NO¹⁴⁺ at a bond length of 4, lowest δ state: finding a lower bound with a short, complete proof

An electron moves around two fixed nuclei on the z axis: A, of charge 8, at z = −2, and B, of charge 7, at z = 2. Its distances are a from A and b from B. E is the lowest level with angular momentum 2 about the z axis. In atomic units, without the constant Coulomb energy between A and B,
  H = −∇²/2 + V, with V = −8/a − 7/b.
A large variational calculation gives a computed E, which guides the searches but is not used in the proofs. The task is to prove a lower bound without a basis set, and to find an upper bound.

Use the prolate spheroidal coordinates λ = (a + b)/4 and μ = (a − b)/4, and let p = λ² − μ², so that λ ≥ 1, −1 ≤ μ ≤ 1 and V = μ/(2p) − 15λ/(2p). The lowest state is unique and has no nodes beyond those that its symmetry forces, so it is χ times a function of λ and μ, where χ = (x + iy)². As ∇²χ = 0, ∇²(χf) = χΔf, where Δf = ∇²f + 2∇χ·∇f/χ. Then
  |∇λ|² = (λ² − 1)/(4p), |∇μ|² = (1 − μ²)/(4p), ∇λ·∇μ = 0, Δλ = 3λ/(2p), Δμ = −3μ/(2p).

The local energy of φ = χ exp(−S) is
  W = Hφ/φ = V + ΔS/2 − |∇S|²/2.
For any state ψ of this form, integration by parts gives ⟨ψ|H − W|ψ⟩ = ∫|∇ψ − ψ∇φ/φ|²/2 ≥ 0, so E ≥ inf W (Barta's inequality). Here S must be finite inside the region. It may have cusps, but no kink across a surface, which would add a delta function to W. To be checked by hand, the proof must be short, so allow at most 15 terms in the numerator of W minus a constant, as one fraction in λ and μ. Limits are for ε → 0⁺. Proved bounds are rounded outwards, the window comes from the printed bounds, and its percentage is rounded up.

A beam search adds simple terms to S one at a time, within that limit, with constants sized from the variational calculation. At each step it keeps up to three forms of S, judged by their gap to the computed E and the length of the numerator, and in all it tries about 16. The steps below retrace the winning form, and show in hindsight that all but the last fall short of the final bound. Each new term is compared with others that are picked afterwards, from those that do clearly worse, or from the best few of those that are too long for the search.

Start with S = αλ + βμ, for which
  W = −α²(λ² − 1)/(8p) − β²(1 − μ²)/(8p) + 3(α − 10)λ/(4p) + (2 − 3β)μ/(4p).
A search over simple configurations finds a few that bound inf W from above.
  At λ = 1 + ε, μ = −1 (at A), εW tends to C₁ = 3α/8 + 3β/8 − 4, which must not be negative.
  At λ = 1.5, μ = 1 (on the axis, 1.0 from B), W is W₁ = −α²/8 + 9α/10 − 3β/5 − 43/5.
So inf W ≤ W₁ + 8C₁/5 = −α²/8 + 3α/2 − 15 = −21/2 − (α − 6)²/8. Whatever the coefficients, that is at most −10.5.

Some candidates for a term γf, with all the coefficients optimized (computed):
  f | terms in the numerator | best γ | inf W
  λ/(3 + λ) | 17 | no gain (meaning under about 1% of what is left to gain)
  μ²/λ | 13 | −3.4 | −5.73
  ln(2 − μ²) | 13 | 3.2 | −5.65
  μ⁶ | 11 | −1.6 | −6.25
  ln(λ² + μ²) | 19 | no gain
  μ⁴/λ² | 15 | −2.8 | −6.18
The winning form has f = ln(2 − μ²), for which Δf = (2(7μ² − 1)/(2 − μ²) + 4(μ⁴ − μ²)/(2 − μ²)²)/(4p), so that S = αλ + βμ + γ ln(2 − μ²).
The optimum has α ≈ 5.98, β ≈ 1.48 and γ ≈ 3.16. To leave room to round the coefficients, aim for E ≥ −5.7. No short proof of that is found, so settle for E ≥ −5.8. The best bound proved along the way is E ≥ −5.7, with S = 6λ + 4μ/3 + 3 ln(2 − μ²), but its proof is not short enough to check by hand.

Round the coefficients to fractions one at a time, optimizing the rest again. Repeat with larger denominators, and keep the shortest proof found. With S = 6λ + μ + 3 ln(2 − μ²),
  p(V + 5.8) = 5.8λ² − 7.5λ + 0.5μ − 5.8μ²
  pΔS/2 = 4.5λ − 0.75μ − 0.75(1 − μ²)/(2 − μ²) + 4.5μ²/(2 − μ²) − 1.5μ²(1 − μ²)/(2 − μ²)²
  p|∇S|²/2 = 4.5(λ² − 1) + 0.125(1 − 6μ/(2 − μ²))²(1 − μ²)
The variables separate, as p(W + 5.8) = F + G with
  F = 4.5 − 3λ + 1.3λ²
  G = −0.25μ − 5.8μ² − 0.75(1 − μ²)/(2 − μ²) + 4.5μ²/(2 − μ²) − 1.5μ²(1 − μ²)/(2 − μ²)² − 0.125(1 − 6μ/(2 − μ²))²(1 − μ²)
Numerically, F is lowest near λ = 1.15, at 2.769, and G near μ = −0.80, at −2.703. As p > 0, it is enough to prove F ≥ 2.74 and G ≥ −2.74.
Clearing the denominators of F,
  N = 50(F − 2.74) = 88 − 150λ + 65λ²
Put λ = 1 + w, with w ≥ 0. Then
  N = 3 − 20w + 65w²
    Its terms come closest to cancelling near w = 0.21, so try simple squares, including some that are small there, and choose among them by linear programming:
    = 2(1 − 5w)² + 1 + 15w²
Clearing the denominators of G,
  M = 200(2.74 + G)(2 − μ²)² = 1792 + 400μ − 5582μ² − 700μ³ + 5213μ⁴ + 250μ⁵ − 1135μ⁶
Put μ = 2v − 1, with 0 ≤ v ≤ 1. Then
  M = 338 − 6656v + 33084v² + 29184v³ − 208992v⁴ + 225920v⁵ − 72640v⁶
    Its terms come closest to cancelling near v = 0.94, so try simple squares, including some that are small there, and choose among them by linear programming:
    = 400v(1 − 9v + 8v²)²(1 − v) + 338(1 − 11v + 10v²)²(1 − v²) + 37v(10 − 91v + 88v²)²/10 + 5v(1 − v)³(2 + 24v + 2655v²) + 8v² + 113v³/10 + v⁴/5 + 11v⁵/5 + 35v⁶
In the final forms, every term is a product of squares and of factors that are nonnegative in the allowed ranges, so W ≥ −5.8 everywhere, and E ≥ −5.8.

For an upper bound, try ψ = χP exp(−S), with S = αλ and P a polynomial. With the parameters optimized (computed), a constant polynomial gives −4.515. Add up to three more terms, one at a time, for as long as each closes at least 5% of the gap to the computed E and leaves the working short.
For the first of them, 10 candidates are tried. The best, and a few of those that do clearly worse, would give:
  λ: −4.516
  λ²: −4.516
  μ⁴: −4.975
  λ³: −4.516
Keep μ⁴.
The other nine are tried for the next term, and are listed in the same way:
  λ²μ²: −4.988
  λμ: −5.064
  μ²: −4.989
  λμ²: −4.989
  μ³: −5.229
Keep μ³.
The other eight are tried for the next term, and are listed in the same way:
  μ²: −5.235
  λ²μ²: −5.233
  λ³: −5.229
  λμ: −5.234
Keep μ².

Take S = 17λ/3 and P = 1 + 23μ⁴ − 21μ³ + 3μ². By the variational principle E ≤ ⟨WP² + |∇P|²/2⟩/⟨P²⟩, where ⟨X⟩ is the mean of X with weight |χ|² exp(−2S). Here
  W = V + ΔS/2 − |∇S|²/2 = (289 − 234λ + 36μ − 289λ²)/(72p)
  P² = 1 + 6μ² − 42μ³ + 55μ⁴ − 126μ⁵ + 579μ⁶ − 966μ⁷ + 529μ⁸
  |∇P|²/2 = (36μ² − 756μ³ + 5037μ⁴ − 10836μ⁵ + 3391μ⁶ + 11592μ⁷ − 8464μ⁸)/(8p)
The volume element times |χ|² is proportional to (1 − μ²)²(λ² − 1)²(λ² − μ²), with μ from −1 to 1 and λ from 1 to ∞. Every integrand is then a polynomial times exp(−kλ), and the integrals Aₙ of λⁿ exp(−kλ) obey Aₙ = A₀ + nAₙ₋₁/k.
With the exact means, ⟨P²⟩ ≈ 17.481 and ⟨WP² + |∇P|²/2⟩ ≈ −91.493, which proves E ≤ −5.233.

Together, −5.8 ≤ E ≤ −5.233, a window of 0.567. The continuum for this symmetry starts at 0, so the state is bound, and the window is at most 11% of its binding energy.